Two-orbital bosons with pair exchange on the sodalite net at filling 1

Each site of the infinite sodalite net (the corners and edges of space-filling truncated octahedra) holds any number of bosons a and b, with n = n_a + n_b. A site has 4 neighbours.
H = −Σ_⟨ij⟩ K_ij + Σ u_i, with K_ij = a_i†a_j + b_i†b_j + h.c. and u = 30n(n − 1) − 10(a†² + b†²)(a² + b²).
Bound e, the lowest energy per site at mean density ⟨n⟩ = 1.

Bounds and percentage ranges are rounded outwards (lower ends down, upper ends up). Gaps and other percentages come from the printed numbers.

Anderson's bound writes H as a sum of overlapping cluster Hamiltonians h, each at least its lowest level. A chemical potential handles the density: replacing u by v = u − 1.2n shifts e by −1.2. Each h conserves N = Σ n, so small N can be diagonalized (levels at or near the minimum are rounded down, to certified floors). For the tail of large N, h is bounded by a sum of one-site floors, since ±K_ij ≤ n_i + n_j, and (a†² + b†²)(a² + b²) ≤ n² gives u ≥ −30n + 20n².
A bond has h = −K₁₂ + ¼(v₁ + v₂). On |b, b⟩, |a, b⟩, |a, a⟩, |b², 0⟩, |ab, 0⟩, |a², 0⟩ (symmetrized) it is [−0.6, 0, 0, −2, 0, 0; 0, −0.6, 0, 0, −2, 0; 0, 0, −0.6, 0, 0, −2; −2, 0, 0, 9.4, 0, −5; 0, −2, 0, 0, 14.4, 0; 0, 0, −2, −5, 0, 9.4]. For N = 0…3 the lowest levels are 0, −1.3, −1.3016, 2.811. For whole n the floor is 5n² − 8.8n ≥ 8n − 13.6 on each end, so h ≥ 8N − 27.2, which is at least 4.8 from N = 4 on. So e ≥ 1.2 + 2 × (−1.3016) ≥ −1.404.

For the star of bonds around a site, let h be 0.76u − 7.43n at the centre, plus the mean of 0.24u − 0.69n − 2K over its 4 neighbours. For N = 0…8 the lowest levels are 0, −7.565, −8.089, −8.368, −8.555, −8.5713, −7.793, −6.835, −5.776, and none is below −4.421 from there to N = 11. For whole n the floor is 15.2n² − 32.23n ≥ 5n − 22.03 on the centre and 1.2n² − 2.4725n ≥ 5n − 11.6175 on each of 4 tips, so h ≥ 5N − 68.5, which is at least −8.5 from N = 12 on. The stars add up to H with u replaced by u − 8.12n, so e ≥ 8.12 − 8.5713 ≥ −0.452.

Trial states bound e from above. The best Gutzwiller product of one-site states that was found has n = 1. On-site energy 0 and hopping 0 give e ≤ 0.000. Products of clusters of 2 sites, holding 1/4 of the bonds, give −0.099. Those of 3 sites, holding 1/3 of the bonds, give −0.107. A pair gas starts from n = 1 everywhere, each site in its lowest state, with energy 0. Exciting a bond to the normalized first-order correction to its two sites costs Δ = 24, with matrix element τ = 0.8√5. Let ψ be the square root of a distribution that excites disjoint bonds with weight y² each, y = 0.072. As ψ ≥ 0 and no off-diagonal element of H is positive, other hops can be dropped, and a bond that is excited with probability w adds at most w(Δ − 2τ/y). The monomer–dimer recursion gives w ≥ 0.005003. With 2 bonds per site that adds at most −0.257, so e ≤ −0.257.

In the table, a cluster's bonds first have equal weights within a class, each with its share of its ends. Then each u, n and bond gets its own weight. The chemical potential is optimized for every entry. Sectors up to the listed N are certified one by one, on symmetric states, which hold the lowest level by Perron–Frobenius. Gaps from the reweighted bounds to −0.257 are relative to T = 0.497, the size of the retained hopping energy in the pair gas.
clusters | sites | N ≤ | states in the largest sector | e ≥ (equal) | e ≥ (reweighted) | gap | seconds
bonds | 2 | 18 | 670 | −1.404 | −1.404 | 231% | 0.3
pairs of adjacent bonds | 3 | 7 | 416 | −0.843 | −0.777 | 105% | 0.2
4-rings | 4 | 8 | 939 | −0.674 | −0.674 | 84% | 0.1
stars | 5 | 12 | 17426 | −0.516 | −0.452 | 39% | 6

Once averaged over the lattice's symmetries, a state has the same ⟨n⟩, ⟨u⟩ and ⟨K⟩ throughout each class, and reweighting exploits that. The optimum of the equally weighted stars has these uncertified averages:
part | averages | its best share of the class's u or K
α: 1 site of degree 4 | ⟨n⟩ = 1.00, ⟨u⟩ = 0.77 | 0.76
β: 4 sites of degree 1 | ⟨n⟩ = 1.00, ⟨u⟩ = 0.35 | 0.24
4 bonds α–β | ⟨K⟩ = 0.54 | 1.00
After reweighting, ⟨u⟩ = 0.58 on sites and ⟨K⟩ = 0.51 on bonds. Leaving the weights of n or of u unoptimized gives −0.476 or −0.516. With all weights free, also making equivalent sites agree on every P(n) up to n = 4 gives −0.441. At the reweighted optimum (−0.452) the 5-site cluster has N = 5. Thus −0.441 ≤ e ≤ −0.257, and the Gutzwiller bound is too high by 51% to 89% of T.

With the hopping scaled by s, using reweighted 4-rings:
s | e ≥ | Gutzwiller e ≤
1/4 | −0.041 | 0.000
1/2 | −0.165 | 0.000
3/4 | −0.375 | 0.000
5/4 | −1.061 | −0.026
3/2 | −1.529 | −0.228
2 | −2.672 | −0.993
As e is concave in s, the true hopping energy at s = 1 is at least (−2.672 + 0.257)/1 = −2.415 and at most (−0.257 + 0.041)/0.75 = −0.288.